Two-electron density-matrix bounds for SBO⁻, (12e, 10o)

The model geometry is linear, with these bond lengths in Å: B–O 1.24; B–S 1.71. H is the Coulomb Hamiltonian of 12 electrons in the 10 natural orbitals of a ¹A₁ CASSCF/cc-pVTZ solution, with 9 inner orbitals (7 a₁, 1 b₁, 1 b₂) kept full. This finite model is defined by its integrals in double precision, and its lower bounds say nothing about the continuum.

Orbitals (C2v labels; main atomic weights):
1 (b₁), 2 (b₂): π(B–S); S 3p 86%, B 2p 13%
3 (a₁): σ(B–S); S 3p 55%, B 2s 28%
4 (a₁): σ(B–O); O 2p 62%, B 2p 21%
5 (b₁), 6 (b₂): π(B–O); O 2p 80%, B 2p 16%
7 (b₁), 8 (b₂): π*(B–O, B–S); B 2p 58%, O 2p 17%, non-valence 18%
9 (a₁): σ*(B–O, B–S); B 2s 51%, S 3p 14%, non-valence 15%
10 (a₁): σ*(B–O, B–S); B 2p 34%, S 3p 18%, non-valence 29%

The determinant Φ with occupations |2222220000⟩ lies at −497.2692 hartree. E is H's lowest singlet eigenvalue, in millihartree (mEh) from there, and −E will be called the correlation energy. How closely does each positivity condition bound E, and what does it forbid?

Energy bounds are rounded outwards (lower ones down, upper ones up). The gaps and percentages that follow come from the printed numbers, and are rounded down where marked ≥.

⟨H⟩ is linear in the one- and two-electron density matrices (the moments), so its minimum under conditions that every state obeys is a lower bound, here certified in interval arithmetic. The minimizing moments are called the optimum. With annihilators a, occupations n = a†a and their total N, ⟨B†B⟩ ≥ 0 for any linear combination B of monomials aa (D), a†a† (Q) or a†a (G). For aaa (T1) or a†aa (T2), the three-electron terms cancel in ⟨B†B + BB†⟩ ≥ 0. The moments are spin-invariant, and obey the sum rules ⟨X(N − 12)⟩ = ⟨XS_z⟩ = 0 for X = 1 or a†a. So the 12 electrons form 21 singlet and 45 triplet pairs, and the 8 holes 10 and 18. The 755 distinct moments fill blocks of these sizes.
operators | A₁ | A₂ | B₁ | B₂
D, Q, spin 0 | 22 | 9 | 12 | 12
D, Q, spin 1 | 12 | 9 | 12 | 12
G, spin 0 | 34 | 18 | 24 | 24
G, spin 1 | 34 | 18 | 24 | 24
T1, spin 1/2 | 92 | 72 | 83 | 83
T1, spin 3/2 | 28 | 36 | 28 | 28
T2, spin 1/2 | 280 | 216 | 252 | 252
T2, spin 3/2 | 120 | 108 | 111 | 111

H couples Φ by V = 245 mEh to a function with occupations |2222111100⟩ that lies Δ = 1625 above it, so those two alone reach about Δ/2 − √(V² + Δ²/4) = −36. Full CI (3,588 ¹A₁ functions) gives a state Ψ with the leading weights |2222220000⟩ 0.943, |2222111100⟩ 0.011, |2222022000⟩ 0.0072, |2222200200⟩ 0.0072, |2221121010⟩ 0.0045, |2221210110⟩ 0.0045 and occupations 1.996, 1.996, 1.984, 1.978, 1.965, 1.965, 0.038, 0.038, 0.025, 0.016. Ψ proves E ≤ −127.021 and is numerically exact, so a lower bound's gap to that is its own slack. Among cheaper upper bounds, CISD (97 functions) gives −119.2, CISDT (473 functions) gives −120.5 and CISDTQ (1,435 functions) gives −126.78.

In the ladder, Pauli caps each spin orbital at one electron. An eigenvalue is the least value of a condition's mean square over B with coefficients of norm 1, and the last column has those below −10⁻⁵ of the next two conditions, at each optimum.
conditions | E ≥ | gap | gap over −E | seconds | eigenvalues
D | −13698 | 13570.979 | 10684% | 0.5 | Q −5.0, G −30
D+Pauli | −11701 | 11573.979 | 9112% | 0.5 | Q −1.0, G −10
DQ | −877 | 749.979 | 590% | 0.5 | G −1.9, T1 −0.43
DG | −147.00 | 19.979 | 16% | 0.7 | Q −0.032, T1 −0.025
DQG | −136.44 | 9.419 | 7.4% | 0.9 | T1 −0.0041, T2 −0.0059
DQG+T1 | −132.71 | 5.689 | 4.5% | 2.1 | T2 −0.0033
DQG+T2 | −127.582 | 0.561 | 0.44% | 14 | –
DQG+T1+T2 | −127.582 | 0.561 | 0.44% | 13 | –

D alone lets orbital 4 [σ(B–O)] hold 5.24 electrons, and Pauli closes 15% of the D gap.

The D+Pauli optimum violates Q, for example on orbital 2 [π(B–S)]. For B = a†₂↑a†₂↓, B†B = (1−n₂↑)(1−n₂↓) = 1 − n₂↑ − n₂↓ + n₂↑n₂↓ has the mean 0.001 in Ψ, but −0.959 in that optimum. In all, Q closes 94% of the D+Pauli gap. Imposing this inequality alone gives E ≥ −11087, or 5.7% of the gain from Q.

The DQ optimum violates G, for example on orbitals 7, 8 [π*(B–O, B–S)]. Take B₁ = a†₇↑a₈↑ and B₂ = a†₈↓a₇↓.
rounded mean of | Ψ | DQ
B₁†B₁ = (1−n₇↑)n₈↑ = n₈↑ − n₇↑n₈↑ | 0.016 | −0.039
B₂†B₂ = n₇↓(1−n₈↓) = n₇↓ − n₇↓n₈↓ | 0.016 | −0.039
B₁†B₂ = a†₈↑a₇↑a†₈↓a₇↓ = a†₈↑a†₈↓a₇↓a₇↑ | 0.002 | 0.234
The last column's −0.039 for B₁ is already impossible, and the cross term makes it worse. For B = B₁ − B₂, ⟨B†B⟩ = −0.039 − 0.039 − 2×0.234 = −0.546, against 0.028 in Ψ. In all, G closes 99% of the DQ gap. Imposing this 2×2 block alone gives E ≥ −872, or 0.7% of the gain from G. All of G on these 2 orbitals gives E ≥ −870, or 0.9% of that gain.

The DG optimum violates Q, for example on orbitals 5 [π(B–O)] and 7 [π*(B–O, B–S)]. Take B₁ = a†₇↑a†₇↓ and B₂ = a†₅↑a†₅↓.
rounded mean of | Ψ | DG
B₁†B₁ = (1−n₇↑)(1−n₇↓) = 1 − n₇↑ − n₇↓ + n₇↑n₇↓ | 0.970 | 0.972
B₂†B₂ = (1−n₅↑)(1−n₅↓) = 1 − n₅↑ − n₅↓ + n₅↑n₅↓ | 0.008 | 0.006
B₁†B₂ = a₇↓a₇↑a†₅↑a†₅↓ = a†₅↑a†₅↓a₇↓a₇↑ | −0.086 | −0.102
In the last column the cross term's size exceeds the Cauchy–Schwarz limit √(0.972×0.006) = 0.076. For B = B₁ + 7B₂, ⟨B†B⟩ = 0.972 + 49×0.006 − 14×0.102 = −0.162, against 0.158 in Ψ. In all, Q closes 53% of the DG gap. Imposing this 2×2 block alone gives E ≥ −146.87, or 1.2% of the gain from Q. All of Q on these 2 orbitals gives E ≥ −146.86, or 1.3% of that gain.

The DQG optimum violates T1, for example on orbitals 3 [σ(B–S)], 4 [σ(B–O)] and 9, 10 [σ*(B–O, B–S)]. Take B₁ = a₉↑a₄↑a₃↓ and B₂ = a₁₀↑a₄↑a₃↓ (braces are anticommutators).
rounded mean of | Ψ | DQG
{B₁†, B₁} = n₃↓n₄↑n₉↑ + (1−n₃↓)(1−n₄↑)(1−n₉↑) = 1 − n₃↓ − n₄↑ − n₉↑ + n₃↓n₄↑ + n₃↓n₉↑ + n₄↑n₉↑ | 0.0038 | 0.0050
{B₂†, B₂} = n₃↓n₄↑n₁₀↑ + (1−n₃↓)(1−n₄↑)(1−n₁₀↑) | 0.0025 | 0.0001
{B₁†, B₂} = [n₃↓n₄↑ − (1−n₃↓)(1−n₄↑)]a†₉↑a₁₀↑ = −(1 − n₃↓ − n₄↑)a†₉↑a₁₀↑ | −0.0011 | −0.0021
In the last column the cross term's size exceeds the Cauchy–Schwarz limit √(0.0050×0.0001) = 0.0007. For B = B₁ + 2B₂, ⟨B†B + BB†⟩ = 0.0050 + 4×0.0001 − 4×0.0021 = −0.0030, against 0.0094 in Ψ. In all, T1 closes 40% of the DQG gap. Imposing this 2×2 block alone gives E ≥ −136.42, or 0.5% of the gain from T1. All of T1 on these 4 orbitals gives E ≥ −135.94, or 13% of that gain.

The DQG optimum violates T2, for example on orbitals 4 [σ(B–O)] and 9, 10 [σ*(B–O, B–S)]. Take B₁ = a†₉↓a₁₀↑a₄↑ and B₂ = a†₁₀↓a₁₀↑a₄↑.
rounded mean of | Ψ | DQG
{B₁†, B₁} = n₄↑(1−n₉↓)n₁₀↑ + (1−n₄↑)n₉↓(1−n₁₀↑) = n₉↓ − n₄↑n₉↓ + n₄↑n₁₀↑ − n₉↓n₁₀↑ | 0.0050 | 0.0039
{B₂†, B₂} = n₄↑n₁₀↑(1−n₁₀↓) + (1−n₄↑)(1−n₁₀↑)n₁₀↓ | 0.0030 | 0.0010
{B₁†, B₂} = −[n₄↑n₁₀↑ − (1−n₄↑)(1−n₁₀↑)]a†₁₀↓a₉↓ = (1 − n₄↑ − n₁₀↑)a†₁₀↓a₉↓ | 0.0024 | 0.0028
In the last column the cross term's size exceeds the Cauchy–Schwarz limit √(0.0039×0.0010) = 0.0020. For B = B₁ − 2B₂, ⟨B†B + BB†⟩ = 0.0039 + 4×0.0010 − 4×0.0028 = −0.0033, against 0.0074 in Ψ. In all, T2 closes 94% of the DQG gap. Imposing this 2×2 block alone gains next to nothing. All of T2 on these 3 orbitals gives E ≥ −136.39, or 0.6% of the gain from T2.

The DQG+T1 optimum violates T2, for example on orbitals 1, 2 [π(B–S)], 5, 6 [π(B–O)] and 7, 8 [π*(B–O, B–S)]. Take B₁ = a†₁↓a₆↑a₂↑, B₂ = a†₂↓a₆↑a₁↑, B₃ = a†₇↓a₈↑a₆↑ and B₄ = a†₂↓a₅↑a₂↑, with {B₃†, B₄} = 0.
rounded mean of | Ψ | DQG+T1
{B₁†, B₁} = (1−n₁↓)n₂↑n₆↑ + n₁↓(1−n₂↑)(1−n₆↑) = n₁↓ − n₁↓n₂↑ − n₁↓n₆↑ + n₂↑n₆↑ | 0.00186 | 0.00256
{B₂†, B₂} = n₁↑(1−n₂↓)n₆↑ + (1−n₁↑)n₂↓(1−n₆↑) | 0.00190 | 0.00217
{B₃†, B₃} = n₆↑(1−n₇↓)n₈↑ + (1−n₆↑)n₇↓(1−n₈↑) | 0.00209 | 0.00176
{B₄†, B₄} = n₂↑(1−n₂↓)n₅↑ + (1−n₂↑)n₂↓(1−n₅↑) | 0.00136 | 0.00104
{B₁†, B₂} = −[n₆↑ + (1−n₆↑)]a†₂↑a†₂↓a₁↓a₁↑ = −a†₂↑a†₂↓a₁↓a₁↑ | −0.00051 | −0.00106
{B₁†, B₃} = −[n₆↑ + (1−n₆↑)]a†₂↑a†₇↓a₈↑a₁↓ = −a†₂↑a†₇↓a₈↑a₁↓ | 0.00130 | 0.00171
{B₁†, B₄} = −[n₂↑ + (1−n₂↑)]a†₂↓a†₆↑a₅↑a₁↓ = −a†₂↓a†₆↑a₅↑a₁↓ | 0.00001 | −0.00086
{B₂†, B₃} = −[n₆↑ + (1−n₆↑)]a†₁↑a†₇↓a₈↑a₂↓ = −a†₁↑a†₇↓a₈↑a₂↓ | −0.00001 | 0.00012
{B₂†, B₄} = [(1−n₂↓) + n₂↓]a†₁↑a†₆↑a₅↑a₂↑ = a†₁↑a†₆↑a₅↑a₂↑ | 0.00004 | −0.00058
For B = B₁ + B₂ − B₃ + B₄, the last column gives ⟨B†B + BB†⟩ = 0.00256 + 0.00217 + 0.00176 + 0.00104 − 2×0.00106 − 2×0.00171 − 2×0.00086 − 2×0.00012 − 2×0.00058 = −0.00113, against 0.00371 in Ψ. In all, T2 closes 90% of the DQG+T1 gap. Imposing this 4×4 block alone gains next to nothing. All of T2 on these 6 orbitals gives E ≥ −132.47, or 4.7% of the gain from T2.

The optima's moments, here and above, are uncertified. In this selection, n with no arrow counts both spins, and S is an orbital's spin.
rounded mean of | Ψ | DQG+T1+T2 | DQG+T1 | DQG | DQ
n₁, n₂ | 1.996 | 1.996 | 1.994 | 1.993 | 1.434
n₃ | 1.984 | 1.983 | 1.982 | 1.979 | 1.543
n₄ | 1.978 | 1.977 | 1.977 | 1.976 | 1.351
n₅, n₆ | 1.965 | 1.964 | 1.962 | 1.961 | 1.513
n₇, n₈ | 0.038 | 0.039 | 0.042 | 0.043 | 0.913
n₉ | 0.025 | 0.026 | 0.030 | 0.031 | 0.922
n₁₀ | 0.016 | 0.016 | 0.017 | 0.019 | 0.465
a†₇↑a†₇↓a₅↓a₅↑ | −0.086 | −0.087 | −0.090 | −0.089 | −0.062
a†₉↑a†₉↓a₄↓a₄↑ | −0.042 | −0.042 | −0.045 | −0.051 | −0.216
a†₁₀↑a†₁₀↓a₃↓a₃↑ | −0.036 | −0.037 | −0.044 | −0.058 | −0.128
S₅·S₇ | −0.012 | −0.012 | −0.012 | −0.012 | −0.092
S₄·S₉ | −0.006 | −0.006 | −0.006 | −0.007 | 0.076

So −127.582 ≤ E ≤ −127.021. CISD provably holds at least 119.2/136.44 ≥ 87.3% of the correlation energy by DQG, and 119.2/127.582 ≥ 93.4% by DQG+T1+T2.